Gap of a frustration-free condensate with 3 modes

N bosons with annihilators a, b, c have the Hamiltonian H/N, where H = B₁†B₁ + 2B₂†B₂ + 3B₃†B₃ + 2B₄†B₄ + 3B₅†B₅ and
B₁ = a² − c²
B₂ = ab − bc
B₃ = ac − bc
B₄ = b² − bc
B₅ = bc − c²
Bound the least nonzero level Δ as N → ∞.

All bounds are rounded outwards (lower ones down, upper ones up). The percentage width comes from the printed bounds.

H is a sum of positive terms hᵢⱼ, one for each pair of particles. On monomials in the creation operators it acts by differentiation, and is an integer matrix. Two particles: H = [[2,0,0,0,0,−2], [0,2,0,0,−2,0], [0,0,3,0,−3,0], [0,0,0,4,−2,0], [0,−2,−3,−4,10,−6], [−2,0,0,0,−3,8]] on a²,ab,ac,b²,bc,c². So a pair term has norm at most 14.67.

Upper bounds. A condensate φ on which every B vanishes has zero energy. Move one boson to an eigenvector of the weighted sum of ∇B∇Bᵀ/|φ|². That state is an eigenstate of H/N up to an error of order 1/√N, so each nonzero eigenvalue x is at least Δ. For example, by amplitudes a:b:c,
1:1:1 has [[9,−3,−6], [−3,8,−5], [−6,−5,11]]/3, x(3x² − 28x + 63) = 0, so Δ ≤ (14 − √7)/3 ≤ 3.7848.

Lower bounds. H² sums products of pair terms that coincide (≥ 0), share one particle (T) or are disjoint (R ≥ 0). If T + tR ≥ κH for n particles and some fixed t, averaging over the n-subsets of N particles gives T + tR(n − 3)/(N − 3) ≥ κH(N − 2)/(n − 2). For large N the left side is at most H², so Δ ≥ κ/(n − 2). For n = 3, κ is the least generalized eigenvalue away from the zero mode. On the class of connected states on which H acts:
a³,a²b,a²c,ab²,abc,ac²,b³,b²c,bc²,c³: H = [[6,0,0,0,0,−2,0,0,0,0], [0,6,0,0,−2,0,0,0,−2,0], [0,0,8,0,−3,0,0,0,0,−6], [0,0,0,8,−2,0,0,−4,0,0], [0,−4,−6,−4,15,−6,0,−6,−4,0], [−6,0,0,0,−3,14,0,0,−6,0], [0,0,0,0,0,0,12,−4,0,0], [0,0,0,−4,−3,0,−12,24,−10,0], [0,−2,0,0,−2,−6,0,−10,28,−18], [0,0,−2,0,0,0,0,0,−6,24]], T = [[24,0,0,0,0,−20,0,0,12,0], [0,24,0,0,−14,12,0,20,−40,36], [0,0,50,0,−30,0,0,18,36,−132], [0,0,0,48,−12,0,24,−68,36,0], [0,−28,−60,−24,138,−54,36,−108,−38,72], [−60,12,0,0,−27,140,0,66,−162,54], [0,0,0,8,6,0,120,−88,28,0], [0,20,18,−68,−54,66,−264,456,−344,144], [36,−40,36,36,−19,−162,84,−344,676,−612], [0,12,−44,0,12,18,0,48,−204,438]], κ = 2.261
So Δ ≥ 2.26.

Lower bounds on Δ as n grows. Knabe's version uses only the n-particle gap ε and the pair term's norm, and the other columns are κ/(n − 2):
n | largest matrix | gap ε of H ≥ | Knabe (ε − 14.67)/(n − 2) | t = 0 | t = 1 | t = 100 | seconds
3 | 10 | 4.843 | none | 2.26 | 2.26 | 2.26 | 0.01
4 | 15 | 9.445 | none | 2.49 | 2.77 | 3.731 | 0.02
5 | 21 | 13.5 | none | 2.60 | 2.99 | 3.759 | 0.02
7 | 36 | 21.12 | 1.29 | 2.74 | 3.22 | 3.772 | 0.03
10 | 66 | 32.49 | 2.2275 | 2.87 | 3.39 | 3.7776 | 0.04
15 | 136 | 51.41 | 2.82 | 3.00 | 3.52 | 3.7806 | 0.09
25 | 351 | 89.26 | 3.24 | 3.12 | 3.62 | 3.7824 | 0.7

So 3.7824 ≤ Δ ≤ 3.7848, a width of 0.063% of the upper bound. A worst state (uncertified) at n = 25, t = 100 has mean composition 34:34:32%, against 33:33:33% (100% in all before rounding) for the best condensate above.